Temple and Lehmann bounds for the Cornell potential for bottom–charm mesons in the p wave

In the continuum in three dimensions, H = −0.4∇² + V(r), in GeV and GeV⁻¹, for a reduced mass of 1.25, with V(r) = −0.25/r + 0.15r. Bound the lowest level E with ℓ = 1, using N-term polynomials in r times r² e^(−0.8r) or in r² times r² e^(−0.125r²) as reduced radial functions. Errors are relative to the kinetic energy.

Bounds are rounded outwards (lower ones down, upper ones up), and Temple's parameter ρ is rounded down. Errors and the gap come from the printed numbers.

Temple's bound, E ≥ ⟨H⟩ − σ²/(ρ − ⟨H⟩) with σ² = ⟨H²⟩ − ⟨H⟩², follows from (H − E)(H − ρ) ≥ 0. It needs a ρ above ⟨H⟩ and no higher than the rest of this sector's spectrum. Interval arithmetic shows V + 0.8/r² ≥ 1.4814 + 0.01344/sinh²(0.16r) − 1.3753344 sech²(0.16r). That Pöschl–Teller potential, a constant plus 0.4[α²s(s − 1)/sinh²(αr) − α²b(b + 1) sech²(αr)] with α = 0.16, s = 1.75 and b = 11.1, adds 0.4[−α²(b − s − 2n)²] to that constant for n nodes. It therefore has its second level at 1.4814 + 0.4[−(0.16·7.35)²] ≈ 0.9282, so take ρ = 0.92. For reference, node counting gives 0.60319683 < E < 0.60319684, with a kinetic energy near 0.268. The tables give the N-term Ritz upper bound, that state's variance and Temple bound, and Lehmann's lower bound. Brackets give errors from the middle of the node count's interval.

For u = r² e^(−0.8r), Hu/u = 1.03/r − 0.256 + 0.15r. ⟨1/r⟩ = 2/5 = 0.4 and ⟨r⟩ = 25/8 = 3.125, so ⟨H⟩ ≈ 0.624750. The square is 1.0609/r² − 0.52736/r + 0.374536 − 0.0768r + 0.0225r², so ⟨H²⟩ ≈ 0.226325 − 0.210944 + 0.374536 − 0.240000 + 0.263672 ≈ 0.41359 and σ² ≈ 0.02328. Temple subtracts 0.02328/0.2953 ≈ 0.07884.
With u normalized and ru added, the matrices of 1, H and H² are S ≈ [[1, 3.125], [3.125, 11.7188]], H ≈ [[0.62475, 1.98781], [1.98781, 8.30918]] and G ≈ [[0.413589, 1.2931], [1.2931, 6.31405]]. From the unrounded entries, Ritz's equation is λ² − 1.64180λ + 0.634758 ≈ 0. Lehmann's bound, the best Temple bound in the span, is the root below ρ of det(G − ρH − λ(H − ρS)), here λ² − 2.78329λ + 1.26752 ≈ 0.
N | Ritz | its σ² | its Temple bound | Lehmann
1 | 0.6248 (8.1%) | 0.0233 | 0.545 (22%) | 0.545 (22%)
2 | 0.6232 (7.5%) | 0.0284 | 0.527 (28%) | 0.573 (11%)
3 | 0.6085 (2.0%) | 0.00529 | 0.591 (4.6%) | 0.6000 (1.2%)
4 | 0.60372 (0.20%) | 0.00152 | 0.5989 (1.6%) | 0.6013 (0.71%)
6 | 0.60339 (0.072%) | 0.000483 | 0.6018 (0.52%) | 0.60282 (0.14%)
8 | 0.6032045 (0.0029%) | 0.0000585 | 0.60301 (0.070%) | 0.603132 (0.024%)
At N = 8 (70 ms), the Ritz state's innermost 1% of probability carries 79% of σ², and its outermost 1% carries 4%. The node count's ρ = 0.94 would take Lehmann's bound to 0.603175 (0.0081%).

For u = r² e^(−0.125r²), Hu/u = −0.25/r + 0.5 + 0.15r − 0.025r². ⟨1/r⟩ = 2/(3√π) ≈ 0.3761264, ⟨r⟩ = 16/(3√π) ≈ 3.009011 and ⟨r²⟩ = 10, so ⟨H⟩ ≈ 0.6073201. The square is 0.0625/r² − 0.25/r + 0.175 + 0.1625r − 0.0025r² − 0.0075r³ + 0.000625r⁴, so ⟨H²⟩ ≈ 0.0104167 − 0.0940316 + 0.1750000 + 0.4889643 − 0.0250000 − 0.2708110 + 0.0875000 ≈ 0.3720384 and σ² ≈ 0.003201. Temple subtracts 0.003201/0.3127 ≈ 0.01024.
Adding r²u gives S ≈ [[1, 10], [10, 140]], H ≈ [[0.60732, 6.16397], [6.16397, 100.632]] and G ≈ [[0.372038, 3.85615], [3.85615, 76.4638]]. From the unrounded entries, Ritz's equation is λ² − 1.55945λ + 0.578041 ≈ 0. Lehmann's is λ² − 1.75680λ + 0.692456 ≈ 0.
N | Ritz | its σ² | its Temple bound | Lehmann
1 | 0.60733 (1.5%) | 0.00320 | 0.5970 (2.3%) | 0.5970 (2.3%)
2 | 0.6068 (1.3%) | 0.00308 | 0.5969 (2.3%) | 0.5970 (2.3%)
3 | 0.60402 (0.31%) | 0.00129 | 0.5999 (1.2%) | 0.6010 (0.82%)
4 | 0.60366 (0.17%) | 0.000924 | 0.6007 (0.93%) | 0.6011 (0.78%)
6 | 0.60334 (0.053%) | 0.000459 | 0.6018 (0.52%) | 0.6020 (0.45%)
8 | 0.603261 (0.024%) | 0.0002823 | 0.60236 (0.31%) | 0.60243 (0.29%)
At N = 8 (70 ms), the Ritz state's innermost 1% of probability carries 68% of σ², and its outermost 1% carries 5%.

With ρ = 0.92, the tables give at best 0.603132 ≤ E ≤ 0.6032045, a gap of 0.027%.